Temple's inequality for a Hulthén potential with exponential terms

(a) A particle in three dimensions has H = −∇² + V with V = −4/(e^r − 1) + e^(−r) + 2e^(−2r) (ħ²/2m = 1). E₀ is its lowest energy. Enclose E₀ from the mean and variance of H in simple states, with a proved bound on the next level.
(b) As in (a), with V = −6/(e^r − 1) + e^(−r) + 2e^(−2r).
(c) As in (a), with V = −10/(e^r − 1) + e^(−r) + 2e^(−2r).

Bounds are rounded outwards (lower ones down, upper ones up), and energy variances are rounded up. Gaps and percentages come from the rounded numbers as printed.

(a) The ground state has no node, so work among s states. On u = rψ, with u(0) = 0, H acts as −u″ + Vu. Put z = 1 − e^(−r) ∈ (0, 1), so that z′ = 1 − z and V = −4/z + 7 − 5z + 2z².

Let E₁ be the bottom of the rest of the spectrum in this sector. The Hulthén potential V₀ = −4/z has levels eₙ = −(4 + (n + 1)²)²/(2n + 2)² while (n + 1)² < 4, and a continuum from −4. Since
  V − V₀ − 4 = 3 − 5z + 2z² = (1 − z)(3 − 2z) ≥ 0
min–max gives E₁ ≥ −4 + 4 = 0.

If E₁ ≥ ρ, then (H − E₀)(H − ρ) ≥ 0, so a state of mean energy η < ρ and variance σ² gives Temple's bounds η − σ²/(ρ − η) ≤ E₀ ≤ η. Take ρ = 0.

For u = (1 − 5z/12)φ with φ = z e^(−r), (H + 1)u = (−1/(6z) + 3/2 − 55z/12 + 49z²/12 − 5z³/6)φ. Averaging over the normalized φ², ⟨zⁿ⁺¹⟩/⟨zⁿ⟩ = (n + 3)/(n + 5), so ⟨1/z²⟩ = 6, ⟨1/z⟩ = 2, ⟨z⟩ = 3/5, ⟨z²⟩ = 2/5, ⟨z³⟩ = 2/7, ⟨z⁴⟩ = 3/14, ⟨z⁵⟩ = 1/6 and ⟨z⁶⟩ = 2/15. Then
  ‖u‖² = ⟨1 − 5z/6 + 25z²/144⟩ = 1 − 1/2 + 5/72 = 41/72
  (u, (H + 1)u) = ⟨−1/(6z) + 113/72 − 125z/24 + 863z²/144 − 365z³/144 + 25z⁴/72⟩ = −1/3 + 113/72 − 25/8 + 863/360 − 365/504 + 25/336 = −713/5040
  ‖(H + 1)u‖² = ⟨1/(36z²) − 1/(2z) + 34/9 − 136z/9 + 4829z²/144 − 2875z³/72 + 389z⁴/16 − 245z⁵/36 + 25z⁶/36⟩ = 1/6 − 1 + 34/9 − 136/15 + 4829/360 − 2875/252 + 1167/224 − 245/216 + 5/54 = 103/2016
so η = −1 + (−713/5040)/(41/72) = −3583/2870 and σ² = (103/2016)/(41/72) − (713/2870)² < 0.0281. Thus E₀ ≥ −3583/2870 − 0.0281/(3583/2870) > −1.2710.

So −1.2710 ≤ E₀ ≤ −1.2484, a gap of 1.8% of the binding energy. Numerically (uncertified) E₀ ≈ −1.24920. On the same scale the lower bound misses it by 1.7%, and the upper by 0.064%. By Eckart's inequality this state has a squared overlap of at least (ρ − η)/(ρ − E₀) ≥ (3583/2870)/(1.271) ≥ 0.982 with the true one.

(b) Put z = 1 − e^(−r) ∈ (0, 1), so that z′ = 1 − z and V = −6/z + 9 − 5z + 2z².

The Hulthén potential V₀ = −6/z has levels eₙ = −(6 + (n + 1)²)²/(2n + 2)² while (n + 1)² < 6, and a continuum from −6. Since
  V − V₀ − 6 = 3 − 5z + 2z² = (1 − z)(3 − 2z) ≥ 0
min–max gives E₁ ≥ −25/4 + 6 = −1/4.

Take ρ = −1/4.

For u = (1 − 7z/15)φ with φ = z e^(−2r), (H + 5)u = (−1/(15z) + 19/15 − 61z/15 + 13z²/3 − 14z³/15)φ. Averaging over the normalized φ², ⟨zⁿ⁺¹⟩/⟨zⁿ⟩ = (n + 3)/(n + 7), so ⟨1/z²⟩ = 15, ⟨1/z⟩ = 3, ⟨z⟩ = 3/7, ⟨z²⟩ = 3/14, ⟨z³⟩ = 5/42, ⟨z⁴⟩ = 1/14, ⟨z⁵⟩ = 1/22 and ⟨z⁶⟩ = 1/33. Then
  ‖u‖² = ⟨1 − 14z/15 + 49z²/225⟩ = 1 − 2/5 + 7/150 = 97/150
  (u, (H + 5)u) = ⟨−1/(15z) + 292/225 − 1048z/225 + 1402z²/225 − 133z³/45 + 98z⁴/225⟩ = −1/5 + 292/225 − 1048/525 + 701/525 − 19/54 + 7/225 = 1097/9450
  ‖(H + 5)u‖² = ⟨1/(225z²) − 38/(225z) + 161/75 − 272z/25 + 691z²/25 − 8462z³/225 + 5933z⁴/225 − 364z⁵/45 + 196z⁶/225⟩ = 1/15 − 38/75 + 161/75 − 816/175 + 2073/350 − 4231/945 + 5933/3150 − 182/495 + 196/7425 = 548/17325
so η = −5 + (1097/9450)/(97/150) = −29458/6111 and σ² = (548/17325)/(97/150) − (1097/6111)² < 0.0167. Thus E₀ ≥ −29458/6111 − 0.0167/(−1/4 + 29458/6111) > −4.82415.

So −4.82415 ≤ E₀ ≤ −4.82048, a gap of 0.076% of the binding energy. Numerically (uncertified) E₀ ≈ −4.820877. On the same scale the lower bound misses it by 0.068%, and the upper by 0.0082%. By Eckart's inequality this state has a squared overlap of at least (ρ − η)/(ρ − E₀) ≥ (111721/24444)/(−1/4 + 4.82415) ≥ 0.99919 with the true one.

(c) Put z = 1 − e^(−r) ∈ (0, 1), so that z′ = 1 − z and V = −10/z + 13 − 5z + 2z².

The Hulthén potential V₀ = −11/z has levels eₙ = −(11 + (n + 1)²)²/(2n + 2)² while (n + 1)² < 11, and a continuum from −11. Since
  z(V − V₀ − 11) = 1 + 2z − 5z² + 2z³ = (1 − z)[z(3 − 2z) + 1] ≥ 0
min–max gives E₁ ≥ −225/16 + 11 = −49/16.

Take ρ = −49/16.

For u = (1 − z/2)φ with φ = z e^(−4r), (H + 18)u = (−5z/2 + 9z²/2 − z³)φ. Averaging over the normalized φ², ⟨zⁿ⁺¹⟩/⟨zⁿ⟩ = (n + 3)/(n + 11), so ⟨z⟩ = 3/11, ⟨z²⟩ = 1/11, ⟨z³⟩ = 5/143, ⟨z⁴⟩ = 15/1001, ⟨z⁵⟩ = 1/143 and ⟨z⁶⟩ = 1/286. Then
  ‖u‖² = ⟨1 − z + z²/4⟩ = 1 − 3/11 + 1/44 = 3/4
  (u, (H + 18)u) = ⟨−5z/2 + 23z²/4 − 13z³/4 + z⁴/2⟩ = −15/22 + 23/44 − 5/44 + 15/2002 = −531/2002
  ‖(H + 18)u‖² = ⟨25z²/4 − 45z³/2 + 101z⁴/4 − 9z⁵ + z⁶⟩ = 25/44 − 225/286 + 1515/4004 − 9/143 + 1/286 = 201/2002
so η = −18 + (−531/2002)/(3/4) = −18372/1001 and σ² = (201/2002)/(3/4) − (354/1001)² < 0.00881. Thus E₀ ≥ −18372/1001 − 0.00881/(−49/16 + 18372/1001) > −18.35423.

So −18.35423 ≤ E₀ ≤ −18.35364, a gap of 0.0032% of the binding energy. Numerically (uncertified) E₀ ≈ −18.353802. On the same scale the lower bound misses it by 0.0023%, and the upper by 0.00088%. By Eckart's inequality this state has a squared overlap of at least (ρ − η)/(ρ − E₀) ≥ (244903/16016)/(−49/16 + 18.35423) ≥ 0.999961 with the true one.